Two protons and three neutrons in the 0g9/2 shell with an attraction in J = 1 pairs alone: bounds on the lowest I = 1/2, T = 1/2 level

Two protons and three neutrons occupy one j = 9/2 orbit, a finite basis of 20 states. In MeV,
H = −n₁,
where n_J counts the pairs of angular momentum J = 0, …, 9 (isospin 1 for even J, 0 for odd). The lowest level thus has as many J = 1 pairs as its quantum numbers permit. Bound E, the lowest of the five levels with total spin I = 1/2 and isospin T = 1/2.

Bounds are rounded outwards (lower ones down, upper ones up). Gaps and percentages come from the printed numbers.

⟨H⟩ depends only on the mean n_J ≥ 0, so minimizing it under any conditions that every state obeys bounds E from below. There are 5·4/2 = 10 pairs, so E ≥ 10·(−1) = −10. Written as a sum over pairs, T² fixes Y = n₀ + n₂ + n₄ + n₆ + n₈ at T(T + 1)/2 + 3·5·3/8 = 6. Likewise I² fixes X = 2 n₁ + 6 n₂ + 12 n₃ + 20 n₄ + 30 n₅ + 42 n₆ + 56 n₇ + 72 n₈ + 90 n₉ at I(I + 1) + 5·3·j(j + 1) = 3/4 + 1485/4 = 372. These sum rules give −4.00, at n₁ = 4, n₆ = 34/15 and n₈ = 56/15.

The square of the rank-k multipole operator (k = 2, …, 9) can't be negative. Recoupled into pairs, it is G_k = 5 + 2 Σ R_k(J) n_J ≥ 0, with R_k(J) = −10(−1)^J{9/2 9/2 J; 9/2 9/2 k} (a 6j symbol). The isovector one (k ≥ 1) is G′_k = 15 + 2 (Σ_(J even) − 3 Σ_(J odd)) R_k(J) n_J ≥ 0. The SO(5) quasi-spin Casimir gives n₀ = [(5 − v)(21 − v)/4 + t(t + 1) − 3/4]/10 at seniority v and reduced isospin t. State counting allows (v, t) = (3, 1/2) and (5, 1/2), with n₀ = 9/10 and 0, so n₀ ≤ 9/10.

Of these 18 inequalities the minimum violates five. Each step imposes the violated one that raises the bound most. Only the closest runners-up are named, and bounds come from the unrounded minima.
1. G′₉ = 15 − (92378 n₀ + 226746 n₁ + 50388 n₂ + 81396 n₃ + 11628 n₄ + 11628 n₅ + 969 n₆ + 513 n₇ + 19 n₈ + 3 n₉)/46189 is −4.69 there. Imposing G′₉ ≥ 0 gives E ≥ −3.04, at n₁ ≈ 3.036, n₆ ≈ 4.002, n₇ ≈ 0.9639 and n₈ ≈ 1.998. In its place, G₃ (which was −3.9) would give −3.37, G′₂ (which was −9.6) would give −3.40 and G′₄ (which was −0.81) would give −3.90.
2. G′₂ = 15 + (66 n₀ − 174 n₁ + 43 n₂ − 69 n₃ + n₄ + 57 n₅ − 32 n₆ + 96 n₇ − 12 n₈ − 108 n₉)/33 is −2.81 there. Imposing G′₂ ≥ 0 gives E ≥ −2.97, at n₁ ≈ 2.965, n₄ ≈ 1.598, n₆ ≈ 1.359, n₇ ≈ 1.035 and n₈ ≈ 3.043. In its place, G₃ (which was −0.57) would give −3.04.
3. G₃ = 5 − (6006 n₀ + 4550 n₁ + 2093 n₂ − 555 n₃ − 2429 n₄ − 2709 n₅ − 1120 n₆ + 1568 n₇ + 2940 n₈ − 1764 n₉)/3003 is −1.21 there. Imposing G₃ ≥ 0 gives E ≥ −2.77, at n₁ ≈ 2.768, n₄ ≈ 1.191, n₅ ≈ 1.232, n₆ ≈ 1.352 and n₈ ≈ 3.457. In its place, G′₄ (which was −0.11) would give −2.97.
4. G₅ = 5 − (858 n₀ + 338 n₁ − 247 n₂ − 387 n₃ − 17 n₄ + 339 n₅ + 104 n₆ − 376 n₇ + 204 n₈ − 36 n₉)/429 is −0.0788 there. Imposing G₅ ≥ 0 gains nothing, but moves the minimum to n₁ ≈ 2.77, n₄ ≈ 1.17, n₅ ≈ 1.19, n₆ ≈ 1.42, n₇ ≈ 0.0434 and n₈ ≈ 3.41.
Now all 18 hold, and G′₉ is no longer tight. The linear program's multipliers give a certificate, in which no term after the first is negative in this sector. Using Σ n_J = 10,
H = −609/220 + (5/11) n₀ + (1/4) n₂ + (13/28) n₃ + (1/16) G′₂ + (13/80) G₃ + (2/11) (Y − 6) + (1/165) (X − 372) ≥ −609/220.
Leaving out one group at a time, the linear program falls to −3.37 without the G′_k and to −2.97 without the odd-rank G_k, and can spare seniority or the even-rank G_k.

Trial states in this sector bound E from above. One of greatest G₂, with n_J ≈ 0.40, 0.49, 1.64, 0.46, 1.51, 1.04, 1.92, 0.15, 0.53, 1.85, gives E ≤ −0.49. The best I = 1/2, T = 1/2 vector in 356 determinants (90 ms), with n_J ≈ 0.0003, 1.02, 0.18, 1.14, 2.06, 0.89, 1.54, 0.68, 2.23, 0.28, gives E ≤ −1.02. The best vector's excess of 1.75 MeV over −2.77 comes from the certificate's terms (multiplier times value in the unrounded state), led by (13/80)·4.20 for G₃ (39%), (13/28)·1.14 for n₃ (30%), (1/16)·7.82 for G′₂ (28%) and (1/4)·0.180 for n₂ (3%).

For O of the form a†a†a† (T1) or a†a†a (T2), the three-body terms of O†O + OO† ≥ 0 cancel, which leaves 49 matrix conditions on the n_J, of size ≤ 10. Another minimum of the linear program violates 23, above all T2 at rank 1/2 and isospin 1/2. That one implies −2 n₀ − 69 n₁ + 47 n₂ + 102 n₃ + 18 n₄ + 69 n₅ + 34 n₆ + 25 n₇ − 11 n₈ + 14 n₉ ≥ 0, where step 4 has −76, and this cut alone gives −2.64. With all 49, a minimum (uncertified) has n_J ≈ 0.00, 2.30, 0.00, 0.20, 0.98, 0.18, 3.18, 1.31, 1.83, 0.01.
conditions | E ≥ | gap | time
sum rules | −4.00 | 373% | <1 ms
linear program | −2.77 | 219% | 3 ms
+ T1 | −2.77 | 219% | 40 ms
+ T2 | −2.30 | 160% | 0.1 s
Gaps to the upper bound are shares of the 0.80 MeV of binding below −0.22, the mean energy of all T = 1/2 states. So −2.30 ≤ E ≤ −1.02 MeV, with the lower bound from the T2 row, whose own certificate isn't printed.

Adding ⟨H⟩ ≤ −1.02 and extremizing each n_J encloses its mean in the true lowest state.
J | linear program | + T1, T2
0 | 0.00 to 0.90 | 0.00 to 0.90
1 | 1.02 to 2.77 | 1.02 to 2.30
2 | 0.00 to 4.85 | 0.00 to 3.80
3 | 0.00 to 2.98 | 0.00 to 2.40
4 | 0.00 to 5.66 | 0.00 to 4.42
5 | 0.00 to 2.98 | 0.00 to 2.88
6 | 0.00 to 6.00 | 0.00 to 5.63
7 | 0.00 to 2.98 | 0.00 to 2.98
8 | 0.00 to 4.28 | 0.00 to 3.71
9 | 0.00 to 2.87 | 0.00 to 2.62
An average state of this isospin has n₁ = 12/55, so the lowest one has at least 4.6 times as many J = 1 pairs.